A one-dimensional cluster A₂BC with contact forces

The real line holds two bosons A of mass 1, one particle B of mass 1 and one particle C of mass 2. H = Σpᵢ²/2mᵢ + Σgᵢⱼδ(xᵢ − xⱼ) over six pairs (ħ = 1), where g(AA) = 1, g(AB) = 1, g(AC) = −4 and g(BC) = −2. Is A₂BC stable, and where is the bottom E of its spectrum?

Decimal bounds are rounded outwards (lower ones down, upper ones up). Percentages come from the printed bounds.

A pair of reduced mass μ has the cusp exp(−κ|x|), with κ = −μg: κ(AA) = −1 × 1/2 = −1/2, κ(AB) = −1 × 1/2 = −1/2, κ(AC) = 4 × 2/3 = 8/3 and κ(BC) = 2 × 2/3 = 4/3. So AC is bound at −½ × 8/3 × 4 = −16/3 and BC is bound at −½ × 4/3 × 2 = −4/3.

Hall–Post: the internal kinetic energy is the sum of the pairs' relative ones with weights (mᵢ + mⱼ)/5, and each weight divides that pair's energy. Dropping the AA and AB repulsion leaves E ≥ −2 × (16/3)/(3/5) − (4/3)/(3/5) = −20.

Barta: E is at least the least Hψ/ψ of any positive ψ. The product ψ of the six cusps cancels every δ, and decays in each gap at the rate a = Σκ of the pairs spanning it. With vᵢ = −∂ᵢ ln ψ/mᵢ, the six orderings up to reflection have
ordering | a | v | Hψ/ψ = −Σ½mv² | probability
AABC | 5/3, 13/3, 20/3 | −5/3, −8/3, −7/3, 10/3 | −25/18 − 32/9 − 49/18 − 100/9 = −169/9 | 3/193
AACB | 5/3, 13/3, 1/3 | −5/3, −8/3, 2, 1/3 | −25/18 − 32/9 − 4 − 1/18 = −9 | 60/193
ABAC | 5/3, 3, 20/3 | −5/3, −4/3, −11/3, 10/3 | −25/18 − 8/9 − 121/18 − 100/9 = −181/9 | 13/579
ABCA | 5/3, 3, 5/3 | −5/3, −4/3, 2/3, 5/3 | −25/18 − 8/9 − 4/9 − 25/18 = −37/9 | 52/579
ACAB | 5/3, 3, 1/3 | −5/3, −2/3, 8/3, 1/3 | −25/18 − 4/9 − 32/9 − 1/18 = −49/9 | 260/579
BAAC | 1/3, 3, 20/3 | −1/3, −8/3, −11/3, 10/3 | −1/18 − 32/9 − 121/18 − 100/9 = −193/9 | 65/579
The least value, in BAAC, proves E ≥ −193/9 ≥ −21.4445. The probabilities go as 1/Πa, and averaging gives E ≤ −15221/1737 ≤ −8.7628.

The v need not be a gradient. Squaring ∂ᵢ + mᵢvᵢ proves E ≥ −max Σ½mv² whenever the separation speeds of two neighbours, before and after their exchange, add up to at least −2g: −2 for AA, −2 for AB, 8 for AC and 4 for BC. The optimum rounds to this, with v reversed and negated in mirror images.
ordering | v | Σ½mv²
AABC | −0.58, −1.58, −2.51, 2.34 | 10.04205
AACB | −1.9, −2.9, 1.88, 1.03 | 10.07485
ABAC | −0.87, −1.4, −2.47, 2.38 | 10.0733
ABCA | −2.29, −1.72, 0.28, 3.43 | 10.0621
ACAB | −3.23, −0.16, 3.06, 0.49 | 10.0439
BAAC | −0.2, −1.67, −2.67, 2.26 | 10.0865
In ACAB, for instance, AC has 3.07 + 4.93 = 8 with CAAB, CA has 3.22 + 4.78 = 8 with AACB and AB has −2.57 + 0.57 = −2 with ACBA. Hence E ≥ −10.0865.

For an upper bound, let the rate in a gap depend freely on the two groups that it separates: a = 2.5 for A–ABC, 0.24 for B–A₂C, 5.3 for C–A₂B, 4.9 for A₂–BC and 2.9 for AB–AC.
ordering | probability | v | Σ½mv² | contacts Σga
AABC | 0.0120 | −2.5, −2.4, −0.4, 2.65 | 13.11 | 2.5 + 4.9 − 10.6 = −3.2
AACB | 0.2652 | −2.5, −2.4, 2.33, 0.24 | 11.46 | 2.5 − 19.6 − 0.48 = −17.58
ABAC | 0.0203 | −2.5, −0.4, −2.4, 2.65 | 13.11 | 2.5 + 2.9 − 21.2 = −15.8
ABCA | 0.0430 | −2.5, −0.4, 0.2, 2.5 | 6.370 | 2.5 − 5.8 − 10 = −13.3
ACAB | 0.4481 | −2.5, −0.2, 2.66, 0.24 | 6.732 | −10 − 11.6 + 0.24 = −21.36
BAAC | 0.2114 | −0.24, −2.66, −2.4, 2.65 | 13.47 | 0.24 + 2.9 − 21.2 = −18.06
The unrounded entries give E ≤ −9.3815, and sums of 3, 8 and 24 such functions, with identical particles told apart and then symmetrized, give −9.4769, −9.5421 and −9.5934 (0.98 s).

Against E ≤ −9.5934, relative gaps are 108% for Hall–Post, 124% for Barta and 4.9% for the unrounded v, whose bound is −10.0645 (10 ms). Dropping the AA repulsion lowers that to −11.208. Dropping the AB repulsion lowers that to −11.322.

The same bound on the fragments gives thresholds of at least −9.7979 for B + A₂C, at least −6.0589 for A + ABC, −16/3 for AB + AC, −4/3 for A₂ + BC and 0 for C + A₂B. The upper bound is not below the value for B + A₂C, so stability is left open.